Quantum Max Cut on a graph with 8 vertices and 11 edges

On 8 qubits, hᵢⱼ = (1 − SWAPᵢⱼ)/2 projects on a singlet. Bound the top eigenvalue λ of Σ hᵢⱼ over the 11 edges 1–2, 2–3, 2–7, 2–8, 3–4, 4–5, 4–6, 5–6, 6–7, 6–8, 7–8.

Bounds are rounded outwards (lower ones down, upper ones up). Percentages come from the printed bounds, and the share of λ that the matching achieves is rounded down.

Any state's score bounds λ from below. A maximum cut, {1,3,5,7,8} | {2,4,6}, misses 4–6, 7–8, and scores 9/2 as a product state. Singlets on the matching 1–2, 3–4, 5–6, 7–8 leave 1/4 on the other edges, and score 4 + 7/4 = 5.75.

From above, a star of d edges has Σh ≤ (d+1)/2, so the positive parts of 2⟨h⟩ − 1 form a fractional matching. Its dual, yᵢ + yⱼ ≥ 1 with y = 1 on {2} and 1/2 on {3…8} (0 elsewhere), gives λ ≤ (11 + 4)/2 = 7.5.

Squares of Hermitian operators are nonnegative, and expand by h² = h and {hᵢⱼ, hᵢₖ} = (hᵢⱼ + hᵢₖ − hⱼₖ)/2.
  (9 − 4(h₁₂ + h₂₇ + h₂₈) − 2h₂₃)² = 81 − 36(h₁₂ + h₂₇ + h₂₈) − 20h₂₃ − 4(h₁₃ + h₃₇ + h₃₈) − 8(h₁₇ + h₁₈ + h₇₈), weight 6
  (4 − 2h₂₃ − 3h₃₄)² = 16 − 9h₂₃ − 12h₃₄ − 3h₂₄, weight 10
  (6 − 4h₃₄ − 3h₄₅ − 2h₄₆)² = 36 − 22h₃₄ − 18h₄₅ − 13h₄₆ − 6h₃₅ − 4h₃₆ − 3h₅₆, weight 4
  (6 − h₄₆ − 3(h₅₆ + h₆₇ + h₆₈))² = 36 − 6.5h₄₆ − 16.5(h₅₆ + h₆₇ + h₆₈) − 1.5(h₄₅ + h₄₇ + h₄₈) − 4.5(h₅₇ + h₅₈ + h₇₈), weight 4
  (3 − 2(h₄₅ + h₄₆ + h₅₆))² = 9 − 6(h₄₅ + h₄₆ + h₅₆), weight 23
  (3 − 2(h₆₇ + h₆₈ + h₇₈))² = 9 − 6(h₆₇ + h₆₈ + h₇₈), weight 25
The weighted sum is ≥ 0, with constant 6×81 + 10×16 + 4×36 + 4×36 + 23×9 + 25×9 = 1366. Dropping non-edges, each coefficient of −h should reach 216:
  1–2: 6×36 = 216
  2–3: 6×20 + 10×9 = 210, short by 6
  2–7, 2–8: 6×36 = 216
  3–4: 10×12 + 4×22 = 208, short by 8
  4–5: 4×18 + 4×1.5 + 23×6 = 216
  4–6: 4×13 + 4×6.5 + 23×6 = 216
  5–6: 4×3 + 4×16.5 + 23×6 = 216
  6–7, 6–8: 4×16.5 + 25×6 = 216
  7–8: 6×8 + 4×4.5 + 25×6 = 216
Since h ≤ 1, λ ≤ (1366 + 14)/216 < 6.3889.

Diagonalization certifies 5.95124 ≤ λ ≤ 5.95125. Measured from the lower end, the stars are 26% off and these squares 7.4%. At level k of a hierarchy, a semidefinite program finds the best sum of squares of degree-k polynomials in Paulis or swaps:
  Pauli level 1 (22 moments): λ ≤ 8.0392, 35% off
  swap level 1 (157 moments): λ ≤ 6.0608, 1.8% off
  Pauli level 2 (157 moments): λ ≤ 5.9850, 0.57% off
  swap level 1 plus products of two edges (314 moments, 0.2 s): λ ≤ 5.95125, <0.001% off

Uncertified ⟨h⟩ at swap level 1 (in brackets, the top eigenstate), for one edge of each symmetry class: 0.66 (0.65) on 1–2, 0.54 (0.50) on 2–3, 0.57 (0.61) on 2–7, 0.82 (0.78) on 3–4, 0.60 (0.69) on 4–5, 0.27 (0.18) on 4–6, 0.58 (0.51) on 5–6, 0.63 (0.71) on 6–7, 0.21 (0.00) on 7–8.

Total spin 4 scores 0. For each lower total spin S, the top eigenvalue, and its bound from swap level 1 with ⟨hS²⟩ = S(S+1)⟨h⟩ imposed:
  S = 3, irrep [7,1], dimension 8 − 1 = 7: x/2 ≈ 2.781, where x² − 7x + 8 = 0; bound 2.785
  S = 2, irrep [6,2], dimension 28 − 8 = 20: 5.022; bound 5.049
  S = 1, irrep [5,3], dimension 56 − 28 = 28: 5.951; bound 6.034
  S = 0, irrep [4,4], dimension 70 − 56 = 14: x/2 ≈ 5.866, where x² − 20x + 97 = 0; bound 5.867
Only S = 1 has a bound reaching λ.

By the printed squares alone, the matching achieves 5.75/6.3889 ≥ 89.9% of λ.